Contact forces on a line: energy bounds for AABB and AAABB with masses 1 : 6

Particles on a continuous line, at zero total momentum, have H = Σpᵢ²/2mᵢ − Σgᵢⱼ δ(xᵢ − xⱼ), with ħ = 1, masses m_A = 1 and m_B = 6, and couplings g_AA = 2, g_AB = 4 and g_BB = 3. Like particles are bosons. Bound the bottom E of the spectrum of AABB and AAABB, and test its stability.

Bounds given as decimals are rounded outwards (lower ones down, upper ones up), and decimal values of ε down. Percentages come from the printed numbers.

Pairs. If the kinetic energy is shared out as Σaᵢⱼpᵢⱼ², with pᵢⱼ conjugate to xᵢ − xⱼ, each attractive pair contributes at least −g²/4a. With μ the reduced mass, the naive a = 1/[2μ(N − 1)], for N particles, drops the pairs' overall motion, and Hall and Post's a = (mᵢ + mⱼ)/(2μΣm) does not. Their optimized version also mixes spectators' momenta into each pᵢⱼ (particles are numbered alphabetically). Percentages are gaps to the best upper bound, relative to its size.
For AABB, the attractive pairs AA, AB and BB get a = (1/3, 7/36, 1/18) and E ≥ −3 + 4 × (−144/7) − 81/2 = −1761/14 (89%), or a = (1/7, 7/24, 1/7) and E ≥ −7 + 4 × (−96/7) − 63/4 = −2173/28 (17%). With p₁₂ = (p₁ − p₂)/2, p₁₃ = (p₁ − p₃)/2 − (1/3)(p₂ + p₄) and p₃₄ = (p₃ − p₄)/2, the shares can be a = (0.18981, 0.29166, 0.13425), rounded down, and E ≥ −76.89 (16%).
For AAABB, the attractive pairs AA, AB and BB get a = (1/4, 7/48, 1/24) and E ≥ 3 × (−4) + 6 × (−192/7) − 54 = −1614/7 (119%), or a = (2/15, 49/180, 2/15) and E ≥ 3 × (−15/2) + 6 × (−720/49) − 135/8 ≥ −127.6 (21%). With p₁₂ = (p₁ − p₂)/2, p₁₄ = (p₁ − p₄)/2 − (1/3)(p₂ + p₃ + p₅) and p₄₅ = (p₄ − p₅)/2, the shares can be a = (0.1735, 0.2662, 0.1222), rounded down, and E ≥ −125.9 (19%).

Orderings. Cut space into the orderings of the particles, and split each contact's g into shares y and y′ for the two orderings that meet there. In one ordering, give the particles numbers u that step up by y from left to right. Completing the squares |∂ᵢΨ + 2mᵢuᵢΨ|², with Σmu shifted to 0, absorbs those shares and leaves the energy ε = −2[Σmu² − (Σmu)²/Σm], so E ≥ min ε. One choice is y = g/2. Another is Barta's, 2mᵢuᵢ = −∂ᵢ ln ψ for ψ = exp(−Σκᵢⱼ|xᵢ − xⱼ|) with κ = μg, and then ε is ψ's local energy. Mirror images are counted together.
For AABB, κ = 1 (AA), 24/7 (AB) and 9 (BB).
ordering | ε for y = g/2 | 2mu from ψ | its ε
AABB | −355/7 | −55/7, −41/7, −15/7, 111/7 | −971/14
ABAB | −880/7 | −55/7, −9, 1, 111/7 | −827/14
ABBA | −175/4 | −55/7, −9, 9, 55/7 | −7373/98
BAAB | −151 | −111/7, −1, 1, 111/7 | −4205/98
Halving is limited by BAAB, where u = (0, 2, 3, 5) and E ≥ −2[163 − 35²/14] = −151 (127%). Barta's choice is limited by ABBA, and gives E ≥ −7373/98 (13%).
For AAABB, κ = 1 (AA), 24/7 (AB) and 9 (BB).
ordering | ε for y = g/2 | 2mu from ψ | its ε
AAABB | −85 | −62/7, −48/7, −34/7, 9/7, 135/7 | −10355/98
AABAB | −836/5 | −62/7, −48/7, −39/7, 2, 135/7 | −9635/98
AABBA | −70 | −62/7, −48/7, −39/7, 87/7, 62/7 | −11507/98
ABAAB | −944/5 | −62/7, −87/7, 0, 2, 135/7 | −8339/98
ABABA | −160 | −62/7, −87/7, 0, 87/7, 62/7 | −10211/98
BAAAB | −220 | −135/7, −2, 0, 2, 135/7 | −6467/98
Halving is limited by BAAAB, where u = (0, 2, 3, 4, 6) and E ≥ −2[245 − 45²/15] = −220 (109%). Barta's choice is limited by AABBA, and gives E ≥ −11507/98 (11%).

Best shares. Maximizing min ε, with y + y′ ≥ g at each contact, is a convex problem, whose solution is rounded here. The last column compares its multipliers with the orderings' probabilities in the best one-term trial state, each rounded so that they add up to 1. For AABB:
ordering | y | ε | probability
AABB | 1, 2.655, 1.5 | −66.79 | 0.367 / 0.357
ABAB | 2.844, 1.345, 1.1 | −66.75 | 0.261 / 0.273
ABBA | 2.9, 1.5, 2.9 | −66.79 | 0.322 / 0.310
BAAB | 1.156, 1, 1.156 | −66.82 | 0.050 / 0.060
So E ≥ −66.82, and with six decimals in y, E ≥ −66.78 (0.36%, 0.06 s).
For AAABB:
ordering | y | ε | probability
AAABB | 1, 1, 2.537, 1.5 | −105.8 | 0.177 / 0.181
AABAB | 1, 2.732, 1.463, 0.969 | −105.8 | 0.157 / 0.164
AABBA | 1, 2.784, 1.5, 3.031 | −105.8 | 0.415 / 0.387
ABAAB | 2.941, 1.268, 1, 1.026 | −105.8 | 0.098 / 0.112
ABABA | 2.974, 1.216, 1.216, 2.974 | −105.8 | 0.136 / 0.132
BAAAB | 1.059, 1, 1, 1.059 | −105.8 | 0.017 / 0.024
So E ≥ −105.8, and with six decimals in y, E ≥ −105.74 (0.31%, 0.03 s).

Upper bounds. The state exp(−Σ c × gap between neighbours) is continuous if each rate c depends only on the two groups that the gap separates, and an ordering then has weight Π1/c, as does its mirror image.
For AABB, ψ has c = 55/7 (A|ABB), 111/7 (B|AAB), 96/7 (AA|BB) and 118/7 (AB|AB), and the weighted mean of its ε gives E ≤ −66.22. Rates (7.5, 17, 13, 17) give −66.27, and a sum of six such terms gives −66.54 (0.8 s).
For AAABB, ψ has c = 62/7 (A|AABB), 135/7 (B|AAAB), 110/7 (AA|ABB), 149/7 (AB|AAB) and 144/7 (BB|AAA), and the weighted mean of its ε gives E ≤ −104.8. Rates (8.5, 20, 15, 22, 20) give −105.20, and a sum of six such terms gives −105.41 (1.7 s).

Result. The same method bounds the fragments, whose energies are the break-up thresholds. For AABB, −66.78 ≤ E ≤ −66.54. The thresholds obey E(ABB) ≥ −36.37, E(AAB) ≥ −17.99, E(BB) + E(AA) ≥ −14.50 and E(AB) + E(AB) ≥ −13.72, so AABB is stable by at least 30. For AAABB, −105.74 ≤ E ≤ −105.41. The thresholds obey E(AABB) ≥ −66.78, E(ABB) + E(AA) ≥ −37.37, E(AAAB) ≥ −34.39 and E(AAB) + E(AB) ≥ −24.85, and the rest are no lower than the last, so AAABB is stable by at least 38.